Raising a lower bound with batches of operators: 6 electrons in 5 orbitals of 1,3,5-triazine with its C5–H9 bond stretched to 2.00 Å

1,3,5-triazine (C₃H₃N₃, SMILES c1ncncn1, with its heavy atoms numbered from the left), with its C5–H9 bond stretched from 1.08 to 2.00 Å. Bond lengths in Å: N4–C5, C5–N6, C1–N6 1.32. We keep 6 electrons in 5 delocalized RHF/6-31G orbitals, named by their main parts, and freeze the other 36. Filled in the mean field: 1 = σ(C5–H9) + sp(N6), 2 = π(C1–N6–C5), 3 = σ(C5–H9) − sp(N6). Empty: 4 = σ*(C5–H9), 5 = π*(N4–C5–N6).

Let a_p and b_p remove an up and a down electron from orbital p, and E_pq = a_p†a_q + b_p†b_q. Then H = Σ h_pq E_pq + ½ Σ (pq|rs) (E_pq E_rs − δ_qr E_ps) is defined by these rounded integrals, with h_pq = h_qp and (pq|rs) = (qp|rs) = (rs|pq). Any others are set to zero. That can drop small repulsion integrals, apart from their mean field, which we add to h. With that and the rounding, this H is only a model of the active space. Energies are in millihartree.
h11 = −2657, h22 = −2422, h33 = −2038, h44 = −1713, h55 = −1857, h13 = 230, h14 = −27, h25 = −168, h34 = −284
(11|11) = 612, (11|22) = 453, (11|33) = 342, (11|44) = 289, (11|55) = 369, (22|22) = 464, (22|33) = 285, (22|44) = 261, (22|55) = 379, (33|33) = 436, (33|44) = 451, (33|55) = 343, (44|44) = 512, (44|55) = 354, (55|55) = 482
(12|12) = 33, (13|13) = 100, (14|14) = 33, (15|15) = 17, (23|23) = 11, (24|24) = 5, (25|25) = 80, (34|34) = 150, (35|35) = 25, (45|45) = 20
(11|13) = −137, (11|14) = −22, (11|25) = 84, (11|34) = 77, (22|13) = −77, (22|14) = 4, (22|25) = 65, (22|34) = 75, (33|13) = 49, (33|14) = 16, (33|25) = −26, (33|34) = 16, (44|13) = 84, (44|14) = 23, (44|25) = −52, (44|34) = −7, (55|13) = 5, (55|14) = 46, (55|25) = −39, (55|34) = 114
(12|15) = 18, (12|23) = −12, (12|35) = −16, (12|45) = −8, (13|14) = 31, (13|25) = −64, (13|34) = −10, (14|25) = −31, (14|34) = 53, (15|23) = −13, (15|24) = −6, (15|45) = 5, (23|24) = 6, (23|35) = −4, (23|45) = −7, (24|35) = −7, (24|45) = −8, (25|34) = −20, (35|45) = 20

E₀ is the lowest energy of this finite-basis H for N↑ = 3 up and N↓ = 3 down electrons. Write u_p = a_p†a_p and d_p = b_p†b_p for the occupations. ⟨H⟩ is linear in the moments, the expectation values of normal-ordered products, which make up the reduced density matrices (RDMs). As H is real, we can take the state to be real, so that a product and its adjoint have the same moment. We also average every state over exchanging up and down, so that ⟨d1⟩ = ⟨u1⟩ and so on. Minimizing ⟨H⟩ over all values of the moments that meet a chosen set of necessary conditions is a semidefinite program, and gives a lower bound (the variational 2-RDM method, or bootstrap).

The N-representability conditions that we impose are:
- Sum rules: ⟨(N↑ − 3)X⟩ = ⟨(N↓ − 3)X⟩ = 0, where X is 1, a_p†a_q or b_p†b_q.
- The square O†O has ⟨O†O⟩ ≥ 0 for every real combination O of the operators in a chosen basis, so that their moment matrix ⟨A†B⟩ is positive semidefinite. It has a block for each way of changing N↑ and N↓, up to exchanging them: a†a (with b†b and 1), a†b, aa, ba, a†a†, a†b†, a and a†. Complete blocks give the P (pair), Q (hole pair) and G (particle–hole) conditions.

For a cubic operator O, the three-body terms cancel in the anticommutator {O†, O} = O†O + OO†, which we take as its square. So ⟨{O†, O}⟩ ≥ 0 is one more condition on the same moments (Erdahl). Cubic operators in the basis get blocks of their own, with entries ⟨{A†, B}⟩. The blocks are a†aa (with b†ba) and b†aa, which if complete give the T2 condition, and aaa and baa, which give T1.

This H is small enough to diagonalize, so we do that first. To make a trial state, we take the main kets of the exact lowest state, and optimize and round their amplitudes. This trial state, which we don't normalize, gives an upper bound. In its kets, pq creates the singlet pair a_p†b_q† + a_q†b_p†, and pp creates a_p†b_p†.
ψ = 1000|11 22 33⟩ − 257|11 22 44⟩ + 79|13 22 44⟩ − 78|11 33 55⟩ − 32|22 33 44⟩ − 21|11 23 45⟩ − 20|11 25 33⟩ + 20|11 44 55⟩ − 18|11 22 55⟩ + 18|14 25 33⟩ − 15|11 22 34⟩ − 11|22 33 55⟩ − 10|12 33 45⟩ − 8|13 44 55⟩ + 8|14 33 55⟩ − 6|14 22 33⟩ + 4|11 34 55⟩ − 4|13 25 44⟩ + 3|22 44 55⟩ + 3|33 44 55⟩ + 2|12 35 44⟩
Its energy is U ≈ −8748.762, and its correlation energy, counted from its first ket, is 59. The orbitals hold 1.98, 1.98, 1.86, 0.15 and 0.02 electrons, each rounded separately. By the gap we mean U minus the lower bound, and by a gain or loss a rise or fall of the lower bound. We also use E₀ to judge our progress and decide when to stop.

We start with every linear and quadratic operator in the basis. The bound is then −8750.166.

For a large molecule, one solve for each operator is too slow, so here we add batches of up to 5. A candidate is an operator or small group that would give its block a negative eigenvalue at the minimizer, and its square is that of the lowest eigenvector. In each round we shortlist up to 80 candidates, by cheap estimates that use ψ. Choices are made before rounding, and ties or very near ties are broken arbitrarily. Gains, losses and computed bounds follow from the rounded gaps, so a very small gain or loss shows as zero. Moments, matrix entries, weights and other diagnostics are each rounded from unrounded values, so they can disagree in the last digits, or show as zero when small. Numbers are computed in floating point unless they are called proved. Proved bounds are rounded outwards, and the windows between them come from the printed numbers, as do percentages. By the minimizer we mean the optimal moments, taken near their analytic centre if they aren't unique.

If a square averages to −v at the minimizer, forcing it up to zero should raise the bound by about kv²/2, where k is its stiffness. A new operator often gains more than that, since it allows other squares too. One extra solve gives the stiffness of every square: 1/k = gᵀ(∇²Φ)⁻¹g, where g is the gradient of that average with respect to the independent moments, and Φ = −μ Σ log det is the interior-point solver's barrier, summed over the blocks and scalar inequalities, at the central path's point with μ = gap/200.

Candidates can overlap, if they push the minimizer the same way. With C_ij = g_iᵀ(∇²Φ)⁻¹g_j, the overlap of two is C_ij/√(C_ii C_jj), and a batch's joint estimate is the maximum of w·v − wᵀCw/2 over weights w ≥ 0. We fill batches in several ways: by violation per operator, by estimate per operator, by whatever adds most to the joint estimate per operator, and by estimate within each of the two most promising blocks, if that gives a full batch that is new. We then solve again for each batch and keep the best. The gains of single candidates and pairs are shown only for comparison, and the pairs are mostly those with the lowest and highest overlaps.

The dual solution is a certificate: it writes ⟨H⟩ as the bound plus nonnegative terms, such as weighted squares. A term's slack is its value in ψ, so the slacks add up to the gap and show where the bound, or ψ, falls short. In a tight certificate, an operator's square can therefore have a large weight only if the operator nearly annihilates ψ. A certificate's split into squares isn't unique, so squares that we quote in different places can come from different splits.

Round 1. The gap is 1.404.
Slack in each block or other part of the certificate, leaving out any that rounds to zero: a†a 0.89, a†b 0.10, ba 0.09, a†a† 0.11, a†b† 0.21.
Terms with most slack, taking at most one from each block: the square of a1†a2 + b1†b2 − 0.83 a4†a5 − 0.83 b4†b5 + … with weight 72 has 0.31; the square of a2†a5† − 0.3 a3†a4† − 0.23 a1†a4† − 0.05 a1†a3† with weight 283 has 0.10; the square of a1†b1† + 0.92 a3†b3† + 0.71 a2†b2† + 0.22 a4†b4† + … with weight 113 has 0.07.
The candidates in any of the batches:
add | lowest eigenvector of the enlarged matrix | eigenvalue −v | eigenvector's square in ψ | k | kv²/2 | gain
b4†a5a2 | b4†a5a2 | −0.000089 | 0.00041 | 200000 | 0.001 | 0.001
b4†a5a2, b5†a4a2 | b4†a5a2 + 0.1 b5†a4a2 | −0.00085 | 0.00027 | 140000 | 0.051 | 0.078
b4†a5a3, b5†a4a1, b5†a5a2, b5†a4a3 | 0.8 b5†a5a2 + 0.5 b5†a4a3 + 0.2 b5†a4a1 + 0.2 b4†a5a3 | −0.0013 | 0.00036 | 280000 | 0.24 | 0.263
b4†a5a3, b5†a5a2 | b5†a5a2 + 0.1 b4†a5a3 | −0.00078 | 0.00032 | 190000 | 0.058 | 0.077
b2a4a2, b3a5a2 | b3a5a2 − 0.1 b2a4a2 | −0.00064 | 0.00040 | 190000 | 0.039 | 0.055
b2a5a2, b3a5a3, b4a5a4 | 0.9 b2a5a2 − 0.3 b3a5a3 − 0.1 b4a5a4 | −0.0010 | 0.00044 | 300000 | 0.15 | 0.161
Some pairs of them:
one | other | overlap | gain from both
b4†a5a2, b5†a4a2 | b4†a5a3, b5†a5a2 | −0.16 | 0.151
b4†a5a3, b5†a4a1, b5†a5a2, b5†a4a3 | b2a4a2, b3a5a2 | 0.55 | 0.263
b4†a5a3, b5†a5a2 | b2a4a2, b3a5a2 | 0.62 | 0.080
The batches:
filled by | candidates | sum of estimates | joint estimate | gain
most violated | b4†a5a2, b5†a4a2; b4†a5a3, b5†a5a2 | 0.109 | 0.13 | 0.151
highest estimates | b4†a5a3, b5†a4a1, b5†a5a2, b5†a4a3; b4†a5a2 | 0.241 | 0.25 | 0.263
best joint estimate | b4†a5a3, b5†a4a1, b5†a5a2, b5†a4a3; b4†a5a2 | 0.241 | 0.25 | 0.263
block baa only | b2a5a2, b3a5a3, b4a5a4; b2a4a2, b3a5a2 | 0.189 | 0.16 | 0.166
We keep b4†a5a2, b4†a5a3, b5†a4a1, b5†a5a2 and b5†a4a3.

Round 2. The gap is 1.141.
The candidates in any of the batches:
add | eigenvector | −v | in ψ | k | kv²/2 | gain
b2†a3a1 | 0.9 b5†a4a3 + 0.3 b5†a4a1 + 0.2 b2†a3a1 + 0.2 b5†a5a2 + … | −0.00028 | 0.00015 | 1100000 | 0.043 | 0.060
b2†a4a2, b5†a5a3, b5†a5a4 | 0.8 b5†a5a4 − 0.4 b4†a5a2 − 0.4 b5†a5a3 − 0.3 b2†a4a2 | −0.00072 | 0.00023 | 130000 | 0.034 | 0.033
b5†a4a2 | b4†a5a2 + 0.08 b5†a4a2 | −0.00057 | 0.00020 | 220000 | 0.036 | 0.036
b3a3a2, b5a5a2 | b5a5a2 + 0.03 b3a3a2 | −0.00031 | 0.00024 | 570000 | 0.027 | 0.038
b2a5a2, b3a5a3, b4a5a4 | b2a5a2 − 0.3 b3a5a3 − 0.08 b4a5a4 | −0.00084 | 0.00030 | 220000 | 0.078 | 0.090
Some pairs of them:
one | other | overlap | gain from both
b2†a3a1 | b2†a4a2, b5†a5a3, b5†a5a4 | −0.23 | 0.118
b2†a3a1 | b5†a4a2 | −0.03 | 0.098
b2†a3a1 | b3a3a2, b5a5a2 | 0.41 | 0.067
b5†a4a2 | b2a5a2, b3a5a3, b4a5a4 | 0.51 | 0.096
The batches:
filled by | candidates | sum of estimates | joint estimate | gain
most violated | b5†a4a2; b2†a3a1; b2a5a2, b3a5a3, b4a5a4 | 0.157 | 0.15 | 0.171
highest estimates | b2†a3a1; b5†a4a2; b2a5a2, b3a5a3, b4a5a4 | 0.157 | 0.15 | 0.171
best joint estimate | b2†a3a1; b5†a4a2; b2a5a2, b3a5a3, b4a5a4 | 0.157 | 0.15 | 0.171
block b†aa only | b2†a3a1; b5†a4a2; b2†a4a2, b5†a5a3, b5†a5a4 | 0.113 | 0.12 | 0.144
block baa only | b2a5a2, b3a5a3, b4a5a4; b3a3a2, b5a5a2 | 0.105 | 0.090 | 0.118
We keep b2†a3a1, b5†a4a2, b2a5a2, b3a5a3 and b4a5a4.

Round 3. The gap is 0.970.
Slack by part: a†a 0.51, a†b 0.05, ba 0.11, a†a† 0.09, a†b† 0.08, b†aa 0.09, baa 0.04.
Terms with most slack: the square of a3†a4 + b3†b4 + 0.52 a1†a4 + 0.52 b1†b4 + … with weight 151 has 0.26; the square of a2†a5† − 0.57 a3†a4† − 0.32 a1†a4† − 0.07 a1†a3† with weight 215 has 0.08.
The candidates in any of the batches:
add | eigenvector | −v | in ψ | k | kv²/2 | gain
b3†a2a1, b3†a3a2 | 0.7 b5†a5a2 − 0.6 b3†a3a2 + 0.2 b5†a4a3 + 0.2 b3†a2a1 + … | −0.00060 | 0.00033 | 120000 | 0.022 | 0.028
b3†a5a3 | 0.9 b5†a4a3 + 0.3 b5†a5a2 + 0.3 b5†a4a1 − 0.1 b3†a5a3 + … | −0.00011 | 0.00018 | 1300000 | 0.008 | 0.017
b3†a5a4 | 0.8 b5†a5a2 − 0.6 b5†a4a3 + 0.2 b4†a5a3 − 0.05 b3†a5a4 + … | −0.00032 | 0.00025 | 850000 | 0.044 | 0.061
b4†a5a4 | 0.7 b5†a4a3 + 0.6 b4†a5a4 + 0.2 b5†a4a1 + 0.2 b2†a3a1 + … | −0.00042 | 0.00030 | 210000 | 0.019 | 0.026
b5†a5a4 | 0.9 b4†a5a2 − 0.5 b5†a5a4 + 0.08 b5†a4a2 | −0.00023 | 0.00021 | 130000 | 0.003 | 0.006
b4a2a1 | b2a5a2 − 0.2 b3a5a3 − 0.07 b4a5a4 + 0.022 b4a2a1 | −0.000031 | 0.00020 | 4000000 | 0.002 | 0.005
b1a5a1 | b2a5a2 − 0.2 b3a5a3 − 0.1 b1a5a1 − 0.06 b4a5a4 | −0.00015 | 0.00013 | 1800000 | 0.020 | 0.025
b3a3a2, b3a4a2 | 0.9 b2a5a2 − 0.3 b3a5a3 + 0.1 b3a4a2 − 0.08 b4a5a4 + … | −0.00011 | 0.00022 | 1400000 | 0.008 | 0.012
b1a4a2 | b2a5a2 − 0.3 b3a5a3 − 0.07 b4a5a4 − 0.03 b1a4a2 | −0.000070 | 0.00018 | 3700000 | 0.009 | 0.011
Some pairs of them:
one | other | overlap | gain from both
b3†a5a3 | b5†a5a4 | 0.10 | 0.022
b4†a5a4 | b1a5a1 | −0.20 | 0.058
b4a2a1 | b1a5a1 | 0.65 | 0.028
b4a2a1 | b1a4a2 | 0.95 | 0.016
The batches:
filled by | candidates | sum of estimates | joint estimate | gain
most violated | b4†a5a4; b3†a5a4; b3†a2a1, b3†a3a2; b5†a5a4 | 0.088 | 0.091 | 0.135
highest estimates | b3†a5a4; b1a5a1; b4†a5a4; b3†a2a1, b3†a3a2 | 0.105 | 0.12 | 0.152
best joint estimate | b3†a5a4; b1a5a1; b4†a5a4; b3†a2a1, b3†a3a2 | 0.105 | 0.12 | 0.152
block b†aa only | b3†a5a4; b4†a5a4; b3†a2a1, b3†a3a2; b3†a5a3 | 0.093 | 0.093 | 0.149
block baa only | b1a5a1; b1a4a2; b3a3a2, b3a4a2; b4a2a1 | 0.039 | 0.026 | 0.043
We keep b3†a2a1, b3†a3a2, b3†a5a4, b4†a5a4 and b1a5a1. The new certificate has b3†a5a4 in the square of b5†a4a3 − 0.92 b5†a5a2 + 0.32 b5†a4a1 + 0.05 b3†a5a4 + …, with weight 158, and its cross terms with b3†a5a4 supply 16 of the coefficient 50 of ⟨a3†b3†b5a5⟩ in ⟨H⟩.

Round 4. The gap is 0.818.
The candidates in any of the batches:
add | eigenvector | −v | in ψ | k | kv²/2 | gain
b2†a4a1 | 0.6 b5†a4a3 − 0.6 b4†a5a4 + 0.4 b2†a4a1 + 0.2 b2†a3a1 + … | −0.00020 | 0.00041 | 280000 | 0.006 | 0.025
b2†a5a2 | 0.8 b4†a5a4 − 0.5 b2†a5a2 − 0.2 b3†a3a2 + 0.1 b4†a5a3 + … | −0.00049 | 0.00051 | 70000 | 0.008 | 0.017
b3†a5a2, b5†a3a2, b5†a5a3 | 0.7 b3†a5a2 − 0.5 b4†a5a2 + 0.5 b5†a5a3 − 0.1 b5†a4a2 + … | −0.0010 | 0.00033 | 140000 | 0.070 | 0.083
b4†a2a1 | b4†a5a4 + 0.2 b4†a5a3 − 0.03 b3†a5a4 − 0.019 b4†a2a1 + … | −0.00030 | 0.00049 | 90000 | 0.004 | 0.009
b5†a3a1 | 0.9 b5†a4a3 + 0.3 b5†a4a1 + 0.2 b2†a3a1 − 0.013 b5†a3a1 + … | −0.00015 | 0.00013 | 1900000 | 0.021 | 0.039
b3a5a1, b3a4a2, b1a5a4, b3a5a4 | 0.8 b3a5a4 + 0.4 b1a5a4 − 0.3 b2a5a2 + 0.2 b3a5a3 + … | −0.00057 | 0.00029 | 120000 | 0.019 | 0.031
b4a5a3 | b2a5a2 − 0.2 b3a5a3 − 0.2 b4a5a3 − 0.1 b1a5a1 + … | −0.000038 | 0.00016 | 2400000 | 0.002 | 0.004
Some pairs of them:
one | other | overlap | gain from both
b2†a4a1 | b3†a5a2, b5†a3a2, b5†a5a3 | −0.19 | 0.101
b2†a4a1 | b4†a2a1 | 0.77 | 0.033
b2†a4a1 | b4a5a3 | 0.05 | 0.027
b4†a2a1 | b3a5a1, b3a4a2, b1a5a4, b3a5a4 | 0.67 | 0.033
The batches:
filled by | candidates | sum of estimates | joint estimate | gain
most violated | b2†a5a2; b3†a5a2, b5†a3a2, b5†a5a3; b4†a2a1 | 0.082 | 0.086 | 0.100
highest estimates | b3†a5a2, b5†a3a2, b5†a5a3; b5†a3a1; b2†a5a2 | 0.099 | 0.10 | 0.121
best joint estimate | b3†a5a2, b5†a3a2, b5†a5a3; b5†a3a1; b2†a4a1 | 0.097 | 0.10 | 0.119
block baa only | b3a5a1, b3a4a2, b1a5a4, b3a5a4; b4a5a3 | 0.021 | 0.020 | 0.035
We keep b2†a5a2, b3†a5a2, b5†a3a1, b5†a3a2 and b5†a5a3. To see why b3†a5a2 and b5†a3a2 go together, note that b3†a5a2|11 22 55⟩ = −b5†a3a2|11 22 33⟩. These kets have amplitudes −18 and 1000 in ψ, so they cancel in b3†a5a2 − 0.018 b5†a3a2. Its square averages to 0.00010 in ψ, against 0.00040 for b3†a5a2 alone. The new certificate has b5†a3a2 in the square of b4†a5a2 − 0.93 b3†a5a2 − 0.35 b5†a5a3 + 0.03 b5†a3a2 + …, with weight 70.

Round 5. The gap is 0.697.
Slack by part: a†a 0.38, a†b 0.03, ba 0.05, a†a† 0.03, a†b† 0.07, b†aa 0.12, baa 0.02.
Terms with most slack: the square of a3†a4 + b3†b4 + 0.52 a1†a4 + 0.52 b1†b4 + … with weight 157 has 0.25; the square of b5†a5a2 + 0.23 b4†a5a3 − 0.12 b3†a3a2 + 0.08 b4†a5a4 + … with weight 313 has 0.07.
The candidates in any of the batches:
add | eigenvector | −v | in ψ | k | kv²/2 | gain
b1†a3a2 | 0.6 b3†a3a2 + 0.5 b1†a3a2 − 0.4 b5†a4a3 − 0.3 b3†a2a1 + … | −0.00033 | 0.00017 | 130000 | 0.007 | 0.016
b1†a5a2 | 0.8 b3†a5a2 + 0.6 b1†a5a2 + 0.1 b5†a5a3 − 0.1 b4†a5a2 + … | −0.00023 | 0.000090 | 350000 | 0.009 | 0.012
b2†a4a1 | 0.8 b4†a5a4 − 0.5 b2†a4a1 − 0.2 b2†a5a2 + 0.1 b4†a5a3 + … | −0.00027 | 0.00046 | 180000 | 0.007 | 0.011
b3†a4a2 | 0.6 b2†a5a2 − 0.5 b3†a3a2 − 0.5 b5†a5a2 + 0.1 b3†a4a2 + … | −0.00023 | 0.00024 | 140000 | 0.004 | 0.010
b3†a4a2, b4†a5a1, b4†a4a2 | 0.8 b4†a4a2 − 0.3 b5†a5a2 − 0.3 b4†a5a3 − 0.3 b4†a5a1 + … | −0.00091 | 0.00015 | 120000 | 0.050 | 0.099
b4†a5a1, b4†a4a2 | 0.7 b4†a4a2 − 0.3 b4†a5a4 − 0.3 b5†a5a2 − 0.3 b4†a5a1 + … | −0.00062 | 0.00019 | 140000 | 0.027 | 0.058
b4a2a1 | b2a5a2 − 0.2 b3a5a3 − 0.1 b1a5a1 + 0.019 b4a2a1 + … | −0.000024 | 0.00011 | 3600000 | 0.001 | 0.003
b3a5a1, b1a4a2, b3a4a2, b4a4a2 | 0.8 b3a4a2 − 0.3 b3a5a3 − 0.3 b3a5a1 + 0.2 b1a4a2 + … | −0.00055 | 0.00022 | 120000 | 0.018 | 0.030
Some pairs of them:
one | other | overlap | gain from both
b1†a3a2 | b4†a5a1, b4†a4a2 | −0.17 | 0.079
b1†a3a2 | b3a5a1, b1a4a2, b3a4a2, b4a4a2 | −0.46 | 0.052
b3†a4a2, b4†a5a1, b4†a4a2 | b3a5a1, b1a4a2, b3a4a2, b4a4a2 | 0.82 | 0.102
b4†a5a1, b4†a4a2 | b3a5a1, b1a4a2, b3a4a2, b4a4a2 | 0.67 | 0.069
The batches:
filled by | candidates | sum of estimates | joint estimate | gain
most violated | b1†a3a2; b4†a5a1, b4†a4a2; b2†a4a1; b3†a4a2 | 0.045 | 0.051 | 0.144
highest estimates | b3†a4a2, b4†a5a1, b4†a4a2; b1†a5a2; b1†a3a2 | 0.066 | 0.090 | 0.158
best joint estimate | b3†a4a2, b4†a5a1, b4†a4a2; b1†a3a2; b1†a5a2 | 0.066 | 0.090 | 0.158
block baa only | b3a5a1, b1a4a2, b3a4a2, b4a4a2; b4a2a1 | 0.019 | 0.019 | 0.036
We keep b1†a3a2, b1†a5a2, b3†a4a2, b4†a5a1 and b4†a4a2.

Round 6. The gap is 0.539.
The candidates in any of the batches:
add | eigenvector | −v | in ψ | k | kv²/2 | gain
b1†a5a1 | 0.6 b3†a3a2 − 0.5 b4†a4a2 + 0.3 b1†a3a2 − 0.1 b1†a5a1 + … | −0.00011 | 0.000074 | 4100000 | 0.025 | 0.033
b1†a4a2, b4†a3a2 | 0.7 b4†a4a2 + 0.5 b4†a5a4 + 0.3 b1†a4a2 + 0.2 b2†a5a2 + … | −0.00041 | 0.000054 | 300000 | 0.025 | 0.071
b1†a5a4 | 0.6 b5†a5a2 + 0.5 b1†a3a2 + 0.4 b4†a5a3 − 0.023 b1†a5a4 + … | −0.00023 | 0.00010 | 1300000 | 0.034 | 0.042
b2†a4a1 | 0.7 b2†a4a1 − 0.6 b4†a4a2 + 0.2 b4†a5a1 − 0.2 b4†a5a4 + … | −0.00022 | 0.00031 | 380000 | 0.009 | 0.010
b2†a4a3 | 0.7 b2†a5a2 − 0.5 b2†a4a3 − 0.3 b4†a5a4 − 0.3 b1†a3a2 + … | −0.00018 | 0.00011 | 900000 | 0.015 | 0.016
Some pairs of them:
one | other | overlap | gain from both
b1†a4a2, b4†a3a2 | b1†a5a4 | 0.19 | 0.109
b1†a4a2, b4†a3a2 | b2†a4a3 | −0.07 | 0.096
b1†a5a4 | b2†a4a3 | 0.31 | 0.051
b2†a4a1 | b2†a4a3 | 0.38 | 0.054
The batches:
filled by | candidates | sum of estimates | joint estimate | gain
most violated | b1†a5a4; b2†a4a1; b1†a4a2, b4†a3a2; b2†a4a3 | 0.083 | 0.063 | 0.149
highest estimates | b1†a5a4; b1†a5a1; b2†a4a3; b1†a4a2, b4†a3a2 | 0.099 | 0.073 | 0.133
best joint estimate | b1†a5a4; b1†a5a1; b2†a4a1; b1†a4a2, b4†a3a2 | 0.093 | 0.075 | 0.134
We keep b1†a4a2, b1†a5a4, b2†a4a1, b2†a4a3 and b4†a3a2.

Round 7. The gap is 0.390.
Slack by part: a†a 0.111, a†b 0.025, ba 0.045, a†a† 0.008, a†b† 0.079, b†aa 0.122.
Terms with most slack: the square of a2†a5 + b2†b5 − 0.35 a1†a4 + 0.51 + … with weight 212 has 0.09; the square of b3†a3a2 − 0.95 b2†a4a1 + 0.75 b1†a3a2 − 0.7 b5†a4a3 + … with weight 81 has 0.06; the square of b4a4 + 0.35 b5a5 + 0.26 b3a3 + 0.08 b3a1 + … with weight 176 has 0.05.
The candidates in any of the batches:
add | eigenvector | −v | in ψ | k | kv²/2 | gain
b1†a2a1 | 0.5 b4†a4a2 − 0.5 b3†a3a2 + 0.5 b1†a2a1 − 0.3 b4†a5a1 + … | −0.00010 | 0.000036 | 490000 | 0.002 | 0.006
b1†a5a1 | 0.6 b3†a3a2 − 0.4 b5†a5a2 + 0.4 b2†a4a1 − 0.1 b1†a5a1 + … | −0.000067 | 0.000063 | 2300000 | 0.005 | 0.010
b1†a5a1, b3†a5a1, b3†a5a3 | 0.5 b1†a5a1 + 0.4 b3†a5a1 − 0.4 b4†a5a4 + 0.4 b3†a5a3 + … | −0.00021 | 0.000075 | 440000 | 0.010 | 0.026
b1†a5a1, b3†a5a3 | 0.5 b1†a5a1 − 0.5 b4†a5a4 + 0.5 b3†a5a3 − 0.3 b1†a4a2 + … | −0.00014 | 0.000059 | 500000 | 0.005 | 0.019
b1†a5a3 | 0.7 b3†a3a2 + 0.4 b2†a4a1 + 0.3 b1†a3a2 − 0.04 b1†a5a3 + … | −0.000059 | 0.00010 | 3200000 | 0.006 | 0.011
b3†a5a3 | 0.7 b3†a3a2 + 0.4 b2†a4a1 − 0.4 b5†a5a2 + 0.1 b3†a5a3 + … | −0.000058 | 0.000085 | 3100000 | 0.005 | 0.009
b4†a2a1 | 0.5 b2†a4a3 − 0.5 b5†a5a2 + 0.4 b4†a4a2 + 0.017 b4†a2a1 + … | −0.000058 | 0.000041 | 2400000 | 0.004 | 0.005
Some pairs of them:
one | other | overlap | gain from both
b1†a2a1 | b1†a5a1, b3†a5a3 | 0.90 | 0.022
b1†a5a1, b3†a5a3 | b4†a2a1 | −0.06 | 0.029
b1†a5a3 | b3†a5a3 | 0.92 | 0.020
The batches:
filled by | candidates | sum of estimates | joint estimate | gain
most violated | b1†a2a1; b1†a5a1, b3†a5a3; b1†a5a3; b4†a2a1 | 0.017 | 0.014 | 0.043
highest estimates | b1†a5a3; b3†a5a3; b1†a5a1; b4†a2a1; b1†a2a1 | 0.022 | 0.011 | 0.043
best joint estimate | b1†a5a3; b4†a2a1; b1†a5a1, b3†a5a1, b3†a5a3 | 0.020 | 0.018 | 0.060
We keep b1†a5a1, b1†a5a3, b3†a5a1, b3†a5a3 and b4†a2a1.

With 35 operators added, the bound is −8749.092 and the gap is 0.330. We stop here, because none of the batches that we try next would close even a twentieth of the gap.

To judge what completing one block would gain, we can add up kv²/2 over the negative eigenvectors that it would have at the last minimizer:
block | lowest eigenvalue | Σ kv²/2 | gain
a†aa | −0.00052 | 0.63 | 0.296
b†aa | −0.00034 | 0.071 | 0.110
aaa | 0 | 0 | 0.000
baa | −0.00032 | 0.11 | 0.115
Completing every cubic block would leave a gap of 0.033.

Call an orbital full if it holds over 1.5 electrons in ψ, empty if under 0.5, and otherwise half-full. This is what the bound loses when a whole class of operators is taken out of the basis, leaving aside the constant and any linear operators:
takes electrons from | puts them into | operators | loss
empty, full | full | 11 | 0.287
full, full | full | 4 | 0.081
empty, empty | full | 2 | 0.031
full, full | empty | 4 | 0.091
empty, full | empty | 9 | 0.411
empty, empty | empty | 1 | 0.033
empty, full, full | – | 3 | 0.000
empty, empty, empty | – | 1 | 0.000

The sum-of-squares certificate for the conditions that we chose, rounded to rational numbers and verified in exact arithmetic, proves E₀ ≥ −8749.092. These are some of its main squares:
weight | operator | slack
205 | b4a4 + 0.33 b5a5 + 0.26 b3a3 + 0.08 b3a1 + … | 0.053
309 | b2†a4a3 + 0.46 b2†a4a1 + 0.45 b3†a5a3 − 0.22 b2†a5a2 + … | 0.006
240 | b4†a5a4 − 0.45 b3†a5a3 − 0.34 b3†a5a1 + 0.3 b1†a4a2 + … | 0.016
188 | b2†a5a2 + 0.25 b1†a5a1 + 0.2 b3†a4a2 − 0.17 b5†a5a2 + … | 0.003
151 | b5†a5a2 + 0.44 b5†a4a3 + 0.37 b1†a5a1 + 0.3 b4†a5a3 + … | 0.004
105 | b5†a4a3 − 0.58 b3†a5a1 + 0.55 b2†a4a1 − 0.43 b4†a4a2 + … | 0.035
Note that b4a4|11 22 44⟩ = b3a3|11 22 33⟩. These kets have amplitudes −257 and 1000 in ψ, so they cancel in b4a4 + 0.26 b3a3. Its square averages to 0.013 in ψ, against 0.073 for b4a4 alone.
Since b2†a4a3 puts an electron into the nearly full π(C1–N6–C5), and its adjoint puts an electron into the nearly full σ(C5–H9) − sp(N6), both nearly annihilate ψ, and its square averages to only 0.0012 there.
Since b3†a5a1 takes an electron from the nearly empty π*(N4–C5–N6), and its adjoint puts an electron into the nearly full σ(C5–H9) + sp(N6), both nearly annihilate ψ, and its square averages to only 0.0028 there.

With the trial state, we have proved −8749.092 ≤ E₀ ≤ −8748.762, a window of 0.330, or 0.56% of ψ's correlation energy. Our earlier diagonalization gave E₀ ≈ −8748.791, so the lower bound is off by 0.301 and the upper by 0.029.